Local-energy lower bounds in the singlet M = 0⁺ sector of charges −1, −1, +3/2 with masses 1, 1, ∞ in a plane

Particles 1, 2 and 3 have charges −1, −1, +3/2 and masses 1, 1, ∞, and move in a continuous plane, with 1/r potentials. The first two are identical, with spin ½. With ħ = 1,
H = p₁²/2 + p₂²/2 − 1.5/r₁ − 1.5/r₂ + 1/r₁₂,
where r₁ and r₂ are measured from particle 3.
The singlet M = 0⁺ sector has angular momentum 0, even parity under reflection and symmetry in the positions of 1 and 2. Its continuum starts at E∞ = −4.5, the 1s energy of the pair (1, 3). Bound the bottom E₁ of its spectrum from below without knowing any higher level, with gaps relative to the binding energy B = E∞ − E₁.

Bounds and the final range are rounded outwards (lower ends down, upper ends up). Gaps come from the printed numbers.

Barta's inequality. Take φ = exp(−S), which needn't be normalizable. Writing ψ = φf gives ⟨H⟩ = ∫ |φ|² Σᵢ|∇ᵢf|²/(2mᵢ) + ⟨Hφ/φ⟩, so E₁ is at least the infimum of the local energy Hφ/φ = V + Σᵢ(ΔᵢS − |∇ᵢS|²)/(2mᵢ). The poles of the potential V cancel if S's slope in each distance is exactly that pair's reduced mass times its attraction, divided by ½ (in a plane), here 1 × 1.5/0.5 and −0.5 × 1/0.5. That gives S₀ = 3r₁ + 3r₂ − r₁₂ and, with θᵢ the angle at particle i,
Hφ/φ = −10 + 3 cos θ₁ + 3 cos θ₂.
This is least on a straight line, since a stationary triangle would need all three cosines' coefficients to share a strict sign. With particle 1, 2 or 3 in the middle it is −10, −10 or −4, so E₁ ≥ −10. Dropping the repulsion gives −9, which is better. From above, 145 Hylleraas terms give E₁ ≤ −6.0716, which sets the scale B ≈ 1.572.

Cubic corrections. Take S = S₀ + P/(ℓ² + r₁² + r₂²) with ℓ = 0.8, where the cubic P leaves those slopes unchanged wherever two particles meet. Hφ/φ is concave in P, so the best P solves a convex problem. Its terms were dropped one at a time, always the one least missed on a sample of triangles. The table admits them in the reverse order, and gives the best bound so far:
term added | E₁ ≥ | gap/B
(r₁ + r₂)(r₁r₂ − r₁₂²) | −10 | 2.5
r₁₂² | −8.82 | 1.7
(r₁³ + r₂³) | −7.76 | 1.1
r₁₂³ | −7.74 | 1.1
[r₁r₂(r₁ + r₂ − r₁₂) + r₁₂(r₁² + r₂²)/2] | −7.45 | 0.88
(r₁² + r₂²) | −7.4 | 0.85
With all the terms, ℓ = 0.1 gives −8.21, ℓ = 0.4 gives −7.58 and ℓ = 2 gives −7.78.

Certificates. Clearing denominators turns Hφ/φ − E into a polynomial of degree 11, and its Bernstein coefficients are checked to be nonnegative on boxes of size and shape that cover all triangles, however large. With P's coefficients rounded, which can cost a little,
P = 0.35r₁₂² − 0.41(r₁ + r₂)(r₁r₂ − r₁₂²) proves E₁ ≥ −8.83;
P = 0.47r₁₂² − 0.6(r₁³ + r₂³) − 0.2(r₁ + r₂)(r₁r₂ − r₁₂²) proves E₁ ≥ −7.78;
P = 0.147(r₁² + r₂²) + 0.396r₁₂² − 1.15(r₁³ + r₂³) − 0.487r₁₂³ − 0.744(r₁ + r₂)(r₁r₂ − r₁₂²) + 0.944[r₁r₂(r₁ + r₂ − r₁₂) + r₁₂(r₁² + r₂²)/2] proves E₁ ≥ −7.4. On a few triangles, the local energy of S₀ compares as follows with that for the last P, whose three parts use the unrounded slopes:
r₁, r₂, r₁₂ | Hφ/φ for S₀ | S's three slopes | V | terms linear in S | quadratic term | Hφ/φ
0.3, 0.6, 0.3 | −10.0 | 2.95, 2.33, −0.495 | −4.2 | 5.4 | −7.6 | −6.4
0.3, 0.6, 0.9 | −4.0 | 3.06, 2.52, −0.287 | −6.4 | 6.0 | −6.4 | −6.8
0.3, 1.5, 1.2 | −10.0 | 3.10, 1.74, −0.0804 | −5.2 | 5.7 | −6.4 | −5.9
0.6, 3, 3 | −6.8 | 3.21, 1.77, −0.198 | −2.7 | 2.8 | −6.3 | −6.2
0.9, 1.2, 1.5 | −5.8 | 2.64, 2.11, −0.0898 | −2.3 | 1.3 | −5.4 | −6.4
1.2, 1.5, 0.3 | −10.0 | 2.73, 2.24, −0.687 | 1.1 | −0.2 | −7.0 | −6.1

What holds the cubic bound down at ℓ = 0.8. The dual optimum (uncertified) is a distribution over the triangles where Hφ/φ is least, here with r₁ ≤ r₂. Each row merges nearby triangles and shows the heaviest:
weight | r₁, r₂, r₁₂
45% | 0.524, 0.525, 0.935
26% | 0.182, 0.182, ≈ 0 (flat)
19% | infinitely large, as ≈ 0 : 1.00 : 1.00 (flat)
9% | ≈ 0, 0.403, 0.403 (flat)
1% | infinitely large, as 1.00 : 1.00 : ≈ 0 (flat)
< 1% | all others

Higher degrees. Take S = S₀ + P/(ℓ² + r₁² + r₂²)ⁿ, with P of degree 2n + 1 and ℓ from a coarse scan:
n | coefficients | ℓ | E₁ ≥ | gap/B | seconds
1 | 6 | 0.8 | −7.4 | 0.85 | 0.4
2 | 23 | 0.5 | −6.358 | 0.18 | 1
3 | 55 | 0.4 | −6.1434 | 0.046 | 7
4 | 106 | 0.2 | −6.1138 | 0.027 | 40
So −6.1138 ≤ E₁ ≤ −6.0716. The binding energy lies between 1.5716 and 1.6138.